Freezing one spin at a time: a lower bound for an acyclic C₁₃H₁₅ cation in the Hubbard model

The neutral parent is C₁₃H₁₅, with the SMILES [CH2]C(=C)C(=C)C(C=CC=C)=C([CH2])[CH2]. Its 13 carbons, numbered in that order, have one π orbital each, and the 12 bonds are 1–2–3, 4–5, 6–7–8–9–10, 11–12, 2–4, 4–6, 6–11 and 11–13. The Hamiltonian is H = −t Σ hᵢⱼ + U Σ nᵢ↑nᵢ↓, where hᵢⱼ = Σσ (c†ᵢσ cⱼσ + h.c.) hops along a bond. Here t = 1 and U = 6, so energies are in units of t.

We bound E₀, the lowest energy of this finite lattice model with 12 π electrons, from below using only 13×13 matrices.

Bounds are rounded outwards (lower ones down, upper ones up), unless marked “about”. Gaps and percentages come from the printed numbers.

The Hückel levels are ±2.2552, ±1.7321, ±1.5582, ±1, ±0.6970 and 0 (three times), so 12 free electrons leave an open shell, with two in the three orbitals at 0. Minimizing the one-body part and the interaction separately gives about −14.49. From above, the best determinant found, which breaks spin symmetry with |n↑ − n↓| up to 0.94, gives −4.835 and a matrix-product state of bond dimension 200 gives E₀ ≤ −6.412, a correlation energy of 1.577.

Every multiplet has a state with six electrons of each spin. Write H = H↑ + H↓, where H↑ has the up spins' one-body terms and half of the interaction. The down electrons don't move in H↑ (a Falicov–Kimball model), so its minimum is found by freezing them on six atoms, raising those by 3, and filling the lowest six levels. H↓ has the same minimum. There are 1,716 patterns, in 918 symmetry classes, and all were bounded in interval arithmetic in 0.08 s. These are the lowest eight and the highest two. A bond is cut if just one of its ends holds a frozen electron.

frozen on | equivalent patterns | bonds cut | moving electrons there | energy ≥
{5, 6, 8, 10, 12, 13} | 1 | 9 | 0.51 | −4.0216
{2, 5, 8, 10, 12, 13} | 1 | 9 | 0.51 | −3.9283
{1, 3, 7, 9, 12, 13} | 1 | 8 | 0.51 | −3.9011
{2, 5, 6, 10, 12, 13} | 1 | 10 | 0.54 | −3.8774
{1, 3, 4, 9, 12, 13} | 1 | 9 | 0.53 | −3.8573
{1, 3, 8, 10, 12, 13} | 1 | 7 | 0.46 | −3.8562
{5, 6, 7, 9, 12, 13} | 1 | 8 | 0.50 | −3.8411
{5, 6, 8, 9, 12, 13} | 1 | 8 | 0.51 | −3.8347
{4, 6, 7, 8, 9, 10} | 1 | 3 | 0.58 | −2.4663
{2, 4, 6, 7, 9, 11} | 1 | 8 | not unique | −2.4137

With {5, 6, 8, 10, 12, 13} frozen, the filled levels are −1.835, −1.017, −0.672, −0.339, −0.159 and 0, and the next is 1.605. Before rounding, the filled levels add up to the table's first energy, so E₀ ≥ 2×(−4.0216) = −8.0432. That closes 80% of the distance from −14.49 to the upper bound and leaves 103% of the correlation energy.

Nothing yet makes the frozen and the moving electrons share one density, as the two spins do at Sᶻ = 0 in any multiplet. Adding Σ wᵢ(nᵢ↑ − nᵢ↓) to H↑ and subtracting it from H↓ leaves H unchanged, and keeps the halves mirror images. A moving electron now pays wᵢ and a frozen one −wᵢ. The table gives mean densities per spin and atom for the pattern above, each rounded on its own, and tuned values of w, with w₁ = 0.

equivalent atoms | frozen | moving | trial state | w
1, 3 | 0 | 0.81 | 0.49 | 0
2 | 0 | 0.49 | 0.48 | 0.19
4 | 0 | 0.80 | 0.44 | 0.16
5 | 1 | 0.06 | 0.46 | 0
6 | 1 | 0.14 | 0.38 | 0.14
7 | 0 | 0.88 | 0.44 | 0.09
8 | 1 | 0.12 | 0.44 | 0.1
9 | 0 | 0.87 | 0.47 | 0.12
10 | 1 | 0.07 | 0.48 | 0.02
11 | 0 | 0.84 | 0.45 | 0.19
12, 13 | 1 | 0.06 | 0.48 | 0

lowest patterns now | bonds cut | filled levels' sum ≥ | Σw over the pattern | energy ≥
{2, 5, 8, 10, 12, 13} | 9 | −3.3824 | 0.31 | −3.6924
{5, 6, 8, 10, 12, 13} | 9 | −3.4298 | 0.26 | −3.6898
{1, 3, 4, 7, 11, 12} | 9 | −3.2497 | 0.44 | −3.6897
{1, 3, 4, 7, 8, 10} | 8 | −3.3184 | 0.37 | −3.6884
{2, 5, 6, 10, 12, 13} | 10 | −3.3373 | 0.35 | −3.6873
{1, 3, 7, 8, 10, 11} | 8 | −3.2868 | 0.4 | −3.6868

So E₀ ≥ 2×(−3.6924) = −7.3848, and the gap shrinks by 40%, to 62% of the correlation energy. For other U and electron numbers N the same steps give:

U | N | a lowest pattern at w = 0 | bonds cut | E₀ ≥ | with tuned w | E₀ ≤ (determinant)
−4 | 12 | {1, 3, 4, 7, 9, 11} | 12 | −31.904 | −31.689 | −29.542
0.5 | 12 | {5, 6, 8, 10, 12, 13} | 9 | −13.538 | −13.417 | −13.219
2 | 12 | {5, 6, 8, 10, 12, 13} | 9 | −11.285 | −10.870 | −9.624
4 | 12 | {5, 6, 8, 10, 12, 13} | 9 | −9.309 | −8.691 | −6.409
8 | 12 | {5, 6, 8, 10, 12, 13} | 9 | −7.189 | −6.558 | −3.996
16 | 12 | {1, 3, 8, 10, 12, 13} | 7 | −5.590 | −5.107 | −2.872
6 | 10 | {1, 5, 10, 12, 13} | 5 | −10.652 | −9.289 | −6.536
6 | 14 | {1, 2, 3, 4, 7, 9, 11} | 9 | −2.044 | −1.385 | 1.165